Hydrogen near a hard hyperbolic hollow

Let r₁ and r₂ be the distances from z = −1 and z = 1 on the axis. An electron is kept to r₁ − r₂ > 0.5, with ψ = 0 on the boundary and H = −½∇² − 1/r₂, in atomic units. Enclose E, the lowest level with L_z = 2, in the 3D continuum.

Bounds are rounded outwards (lower ones down, upper ones up), as are the least and greatest ratios before they are added. Gaps come from the printed numbers.

Removing the wall gives E ≥ −1/18.

With ξ, η = (r₁ ± r₂)/2 and ψ = (x + iy)² f(ξ)g(η), 2r₁r₂(H − ε)ψ/ψ = α(ξ) + β(η), where
  αf = (1 − ξ²)f″ − 6ξf′ − (2εξ² + 2ξ)f,
  βg = (η² − 1)g″ + 6ηg′ + (2εη² − 2η)g.
For positive f and g that vanish at the wall, min α + min β ≥ 0 proves E ≥ ε, and max α + max β ≤ 0 proves E ≤ ε, since (H − ε)ψ/ψ then has one sign (Barta). Write ε = −p²/2. Put t = (ξ − 1)/(ξ + 1) in f and η = 1 − 0.75t in g, with derivatives in t from now on. The form f = e^(−pξ)(ξ + 1)^σ u(t), with σ = 1/p − 3, keeps α bounded. When a quotient's numerator and denominator are expanded in t^j(1 − t)^(n − j), it is a weighted mean of the ratios of their coefficients.

At p = 0.228:
  3249αu = −(3249t − 6498t² + 3249t³)u″ − (9747 − 455.088t − 12255t²)u′ − (15393.471984 + 15247t)u,
  u = 3 + 4t,
  α = (−85168.415952 − 105494.535936t − 11968t²)/[3249(3 + 4t)],
  with ratios −85168.415952/9747 ≈ −8.738, −275831.36784/32490 ≈ −8.490, −202630.951888/22743 ≈ −8.910.
  3βg = −(8t − 3t²)g″ − (24 − 18t)g′ − (6.155952 − 4.733928t + 0.087723t²)g, and a finite β needs g″(1) = −(6/5)g′(1),
  g = (1 − t)(40 − 16t + 2t² − t³) = 40 − 56t + 18t² − 3t³ + t⁴,
  β = (1097.76192 − 528.147648t + 208.436328t² − 90.972624t³ − 4.909374t⁴ + 0.087723t⁵)/[3(40 − 16t + 2t² − t³)],
  with ratios 1097.76192/120 ≈ 9.148, 4960.661952/552 ≈ 8.987, 9073.464936/1014 ≈ 8.948, 8343.069672/927 ≈ 9.000, 3814.67337/420 ≈ 9.083, 682.256325/75 ≈ 9.097.
Since −8.91 + 8.94 > 0, E ≥ −0.025992.

At p = 0.225:
  324αu = −(324t − 648t² + 324t³)u″ − (972 − 3.6t − 1260t²)u′ − (1598.1975 + 1612t)u,
  u = 1 + 2t,
  α = (−3542.1975 − 4801.195t − 704t²)/[324(1 + 2t)],
  with ratios −3542.1975/324 ≈ −10.933, −11885.59/1296 ≈ −9.171, −9047.3925/972 ≈ −9.308.
  48βg = −(128t − 48t²)g″ − (384 − 288t)g′ − (98.43 − 75.645t + 1.366875t²)g,
  g = (1 − t)(8 − 3t) = 8 − 11t + 3t²,
  β = (3436.56 − 1115.55t − 237.87t² + 4.100625t³)/[48(8 − 3t)],
  with ratios 3436.56/384 ≈ 8.949, 9194.13/1008 ≈ 9.121, 7840.71/864 ≈ 9.075, 2087.240625/240 ≈ 8.697.
Since −9.17 + 9.13 < 0, E ≤ −0.025312.

Polynomials fitted to flatten α and β do better, and are checked exactly. Numerical solutions guide the fits and each ε. The ranges are taken at ε ≈ E, and gaps are relative to the free level's binding 1/18.
degree | range of α | range of β | lower | upper | relative gap | seconds
2 | 0.0053 | 0.35 | −0.02622 | −0.02567 | 0.0099 | 0.1
3 | 6.3e-5 | 0.22 | −0.02601 | −0.02566 | 0.0063 | 0.1
4 | 9.1e-7 | 0.038 | −0.025751 | −0.025692 | 0.0011 | 0.1
6 | 2.6e-9 | 8.5e-4 | −0.0257219 | −0.0257205 | 2.5e-5 | 0.1
8 | 4.6e-11 | 1.8e-5 | −0.025721228 | −0.025721199 | 5.2e-7 | 0.2
α and β approach the separation constants −9.018 and 9.018 (uncertified).

Scaling the wall and both foci together:
nucleus's z | lower | upper
0.7 | −0.025125 | −0.025124
0.9 | −0.025519 | −0.025518
1 | −0.025722 | −0.025721
1.4 | −0.026570 | −0.026569